Is Seidl's plan optimal for five electrons with a softened Coulomb repulsion?

On a continuous line, the unit cells from x = 0 to 13 have constant densities ρ = A 0.1, B 0.1, C 0.1, D 0.1, E 0.2, F 0.2, G 0.3, H 0.4, J 0.4, K 0.6, L 0.7, M 0.9, P 0.9. Pairs at distance d repel with w = 1/√(d² + 4). V is the least mean repulsion of any plan, a joint distribution of the 5 positions with density ρ.

Bounds on V are rounded outwards (lower ones down, upper ones up), and percentages come from the printed numbers. Numbers after “at least” are rounded down, and those after “within” up, as is the constant κ.

With ∫xρ = 45.8 and ∫x²ρ ≈ 467.667, the mean d² of a pair is at most (1/2)(467.667 − 2097.64/5) ≈ 24.07, which would need a fixed centre of mass. As w is falling and convex in d², V ≥ 1.887.

The running totals of ρ are 0.1, 0.2, 0.3, 0.4, 0.6, 0.8, 1.1, 1.5, 1.9, 2.5, 3.2, 4.1, 5. Seidl's plan puts particles where they reach t, t + 1, t + 2, t + 3 and t + 4, for t uniform in (0, 1), moving linearly through
t | positions | repulsion, at the unrounded positions
0 | 0, 6.67, 9.17, 10.71, 11.89 | 2.260
0.1 | 1, 7, 9.33, 10.86, 12 | 2.337
0.2 | 2, 7.25, 9.5, 11, 12.11 | 2.411
0.3 | 3, 7.5, 9.67, 11.11, 12.22 | 2.499
0.4 | 4, 7.75, 9.83, 11.22, 12.33 | 2.603
0.5 | 4.5, 8, 10, 11.33, 12.44 | 2.667
0.6 | 5, 8.25, 10.14, 11.44, 12.56 | 2.734
0.8 | 6, 8.75, 10.43, 11.67, 12.78 | 2.882
0.9 | 6.33, 9, 10.57, 11.78, 12.89 | 2.938
1 | 6.67, 9.17, 10.71, 11.89, 13 | 2.983
Integrating over t gives V ≤ 2.6493. The plan would be optimal if w were convex in d, but w is concave below d ≈ 1.41. The tangent at d = 2.55 stays under w down to 0, and using it on that stretch makes w convex and gives V ≥ 2.6077. The two differ because neighbours come within 1.12.

A plan on cell centres becomes a continuous one, with the same distances, when all particles slide together across their cells. This one gives V ≤ 2.675:
probability | cells | d | repulsion, rounded
0.1 | AGKMM | 6, 9, 11, 11, 3, 5, 5, 2, 2, 0 | 2.301
0.1 | BHKMP | 6, 8, 10, 11, 2, 4, 5, 2, 3, 1 | 2.308
0.1 | CHKMP | 5, 7, 9, 10, 2, 4, 5, 2, 3, 1 | 2.371
0.1 | DHLLP | 4, 7, 7, 9, 3, 3, 5, 0, 2, 2 | 2.554
0.1 | EHLLP | 3, 6, 6, 8, 3, 3, 5, 0, 2, 2 | 2.662
0.1 | EJKMP | 4, 5, 7, 8, 1, 3, 4, 2, 3, 1 | 2.694
0.2 | FJLMP | 3, 5, 6, 7, 2, 3, 4, 1, 2, 1 | 2.861
0.1 | GJLMP | 2, 4, 5, 6, 2, 3, 4, 1, 2, 1 | 3.023
0.1 | GKKMP | 3, 3, 5, 6, 0, 2, 3, 2, 3, 1 | 3.108

For a lower bound, take any plan and round each coordinate up or down at random, independently and without bias, to a mesh of spacing h. That adds a variance of h²/6 on average, so if w″ ≤ κ the repulsion rises by at most κh²/6 for each pair, or 5κh²/3 in all. Here w″ peaks at d² = 6, and κ = 0.0253 suffices. Whatever the plan, each cell's weight goes equally to its ends, giving node occupations m. So for any potential u on the nodes, the rounded plan costs at least the mesh bound, Σmu + min(repulsion − Σu), minimized over all their configurations. For h = 1, with an optimal u rounded:
x = 0, 1, 2, 3, 4, 5, 6, 7, 8, 9, 10, 11, 12, 13: m = 0.05, 0.1, 0.1, 0.1, 0.15, 0.2, 0.25, 0.35, 0.4, 0.5, 0.65, 0.8, 0.9, 0.45; u = 0, 0.049, 0.112, 0.188, 0.273, 0.386, 0.519, 0.692, 0.812, 0.959, 1.034, 1.042, 0.948, 0.745
Rounded down, Σmu is 4.0234 and the minimum is −1.3840, with particles at 3, 8, 10, 11 and 13.

Finer meshes, with upper bounds from sliding plans across cells of side h (the best of which stands for V in gap/V), give
h | nodes | mesh bound | 5κh²/3, rounded up | V ≥ | V ≤ | gap/V | time
1 | 14 | 2.639 | 0.043 | 2.596 | 2.675 | 3.0% | 0.03 s
1/2 | 27 | 2.6455 | 0.0106 | 2.6349 | 2.6554 | 0.77% | 0.2 s
1/4 | 53 | 2.6475 | 0.0027 | 2.6448 | 2.6497 | 0.18% | 4 s

The best of these bounds are 2.6448 ≤ V ≤ 2.6493, so Seidl's plan is within 0.18%, but not proved optimal. Changing the range in w = 1/√(d² + s), and taking the better of the mesh h = 1/4 and the bounds from Seidl's plan:
s | V ≥ | V ≤ | Seidl's plan | which is
0.25 | 3.6541 | 3.6542 | 3.6542 | optimal, as the tangent at d = 0.64 leaves w unchanged at all its distances
1 | 3.3088 | 3.3117 | 3.3117 | within 0.088%, but not proved optimal
9 | 2.16763 | 2.16967 | 2.17187 | too high by at least 0.10%
36 | 1.37821 | 1.37866 | 1.38270 | too high by at least 0.29%